Free energy of the spin-½ XY ferromagnet in a field on the deltoidal trihexagonal lattice at T = 4

The infinite deltoidal trihexagonal lattice has sites A to F in each cell (x,y). The bonds are A–B, A–C, A–F(0,−1), B–D(−1,0), B–E, B–E(0,−1), C–D, C–E, C–E(1,−1), D–F, E–F, E–F(−1,0) and their translates, where a bare letter means cell 0. Each site has Pauli matrices X, Y, Z, and H is the sum of −XᵢXⱼ − YᵢYⱼ over bonds and −3 Zᵢ over sites. Bound f = −T ln tr e^(−H/T) per site.

Bounds are rounded outwards (lower ones down, upper ones up). Gaps and their scale Δ come from the printed numbers, and Δ is rounded up.

Cover the lattice with copies of a tile of N sites. The product of their Gibbs states gives Nf ≤ −T ln tr e^(−H_tile/T) + ⟨cut bonds⟩ (Gibbs–Bogoliubov). For a lower bound, put bonds related by H's symmetries in one class, and divide each coupling in the tile by the share of its class that the tiles keep. H is then the mean of that tiling's symmetric images, and as f is concave in H, Nf is at least the scaled tile's free energy.

The tile 1 = A, 2 = B, 3 = C, 4 = D, 5 = E, 6 = F has these levels, with Sᶻ = ΣZᵢ/2.
Sᶻ = 0: −9.069, −2 − 2√2, −4.301, −2√3 (×2), −3.354, −2 (×2), 2 − 2√2, −0.122, 0.122, −2 + 2√2, 2 (×2), 3.354, 2√3 (×2), 4.301, 2 + 2√2, 9.069
Sᶻ = ±1: the characteristic polynomial has the factor E⁴ − 72E² + 640, and the levels are −7.849, −2√6, −3.223, −2√2 (×2), 0 (×5), 2√2 (×2), 3.223, 2√6, 7.849
Sᶻ = ±2: on ↑↑↑↑↑↓, ↑↑↑↑↓↑, ↑↑↑↓↑↑, ↑↑↓↑↑↑, ↑↓↑↑↑↑, ↓↑↑↑↑↑, [0, −2, −2, 0, 0, 0; −2, 0, 0, −2, −2, 0; −2, 0, 0, −2, 0, 0; 0, −2, −2, 0, 0, −2; 0, −2, 0, 0, 0, −2; 0, 0, 0, −2, −2, 0] gives −2 − 2√2, −2, 2 − 2√2, −2 + 2√2, 2, 2 + 2√2
Sᶻ = ±3: 0
These are without the field, which adds −6 Sᶻ.
With them unrounded, the trace is e^(9/2) + e^(4.21) + e^(7/2) + e^(3.46) + e^(3.21) + … ≈ 394.9, and the cut bonds average zero, so f ≤ −3.9857. Scaling 1–2, 1–3, 3–4, 4–6 by 3/2 and 2–5, 3–5, 5–6 by 2 makes the trace e^(5.14) + e^(4.87) + e^(9/2) + e^(3.86) + e^(15/4) + … ≈ 701.94, so f ≥ −4.3693.

These are the bounds from the most compact tiles found, with times that leave out that search.
N | bonds kept | f ≥ | f ≤ | time
6 | 7 of 12 | −4.3693 | −3.9857 | 0.02 s
12 | 16 of 24 | −4.2933 | −4.0122 | 2 s

Now order the sites by y, then x, then letter. Give each a shield, a few earlier sites, and let h be its bonds to earlier sites plus its field. By strong subadditivity, f is at least the mean over sites of ⟨h⟩ − T[S(site and shield) − S(shield)]. Each term alone is at least −T ln λmax(R), where R is e^(−h/T) traced over the site.
A has the earlier neighbour F(0,−1), and R has eigenvalues 2.696, 2.763. Its shield then grows by E(1,−1), D(−1,0), E(0,−1).
B has the earlier neighbours A, D(−1,0), E(0,−1), and R has eigenvalues 2.696 (×2), 2.763 (×2), 2.923, 3.129, 3.584, 3.656. Its shield then grows by F(−1,0).
C has the earlier neighbours A, E(1,−1), and R has eigenvalues 2.589, 2.807, 2.942, 3.160. Its shield then grows by F(−1,0), B.
D has the earlier neighbour C, and R has eigenvalues 2.696, 2.763. Its shield then grows by E(1,−1), F(−1,0), B.
E has the earlier neighbours C, B, F(−1,0), and R has eigenvalues 2.696 (×2), 2.763 (×2), 2.923, 3.129, 3.584, 3.656. Its shield then grows by D.
F has the earlier neighbours E, D, and R has eigenvalues 2.589, 2.807, 2.942, 3.160. Its shield then grows by E(2,−1), E(1,−1).
So −(2/3) ln(2.763 × 3.656 × 3.160 × 2.763 × 3.656 × 3.160) gives f ≥ −4.62. The Markov entropy decomposition instead minimizes that mean over density matrices that agree wherever their images under H's symmetries overlap, with shields grown to k sites. Its gap to the best tiling's f ≤ −4.0122 is given relative to Δ = 1.37, the most that the best lower bound lets f lie below −T ln 2.
k | unknown averages | f ≥ | gap/Δ | time
1 | 50 | −4.2888 | 20% | 0.6 s
2 | 50 | −4.2128 | 15% | 0.5 s
3 | 148 | −4.1746 | 12% | 0.5 s
4 | 611 | −4.1396 | 9.3% | 3 s

These are some uncertified averages in the density matrices that attain those bounds.
average | k = 1 | k = 2 | k = 4
⟨XX⟩ on A, B | 0.241 | 0.203 | 0.178
⟨XX⟩ on B, E | 0.262 | 0.240 | 0.190
⟨Z⟩ on A | 0.534 | 0.556 | 0.565
⟨Z⟩ on B | 0.512 | 0.520 | 0.542
⟨Z⟩ on E | 0.451 | 0.484 | 0.500
⟨XX⟩ on A, E(1,−1) | 0.416 | 0.139 | 0.091
⟨XX⟩ on A, D(−1,0) | 0.389 | 0.383 | 0.057
⟨XX⟩ on C, B | 0.399 | 0.393 | 0.099
⟨XX⟩ on C, F(−1,0) | 0.399 | 0.393 | 0.068

With translations as the only lattice symmetry, k = 3 gives −4.2171. For comparison, the high-temperature series −T ln 2 − (13/2)T⁻¹ + (101/4)T⁻³ is no bound. It is set beside the bounds on f here.
T | k = 3 ≥ | tiles ≤ | series
16 | −11.501 | −11.450 | −11.490
8 | −6.336 | −6.240 | −6.308
4 | −4.175 | −4.012 | −4.003
2 | −3.501 | −3.264 | −1.480
1 | −3.365 | −3.070 | 18.057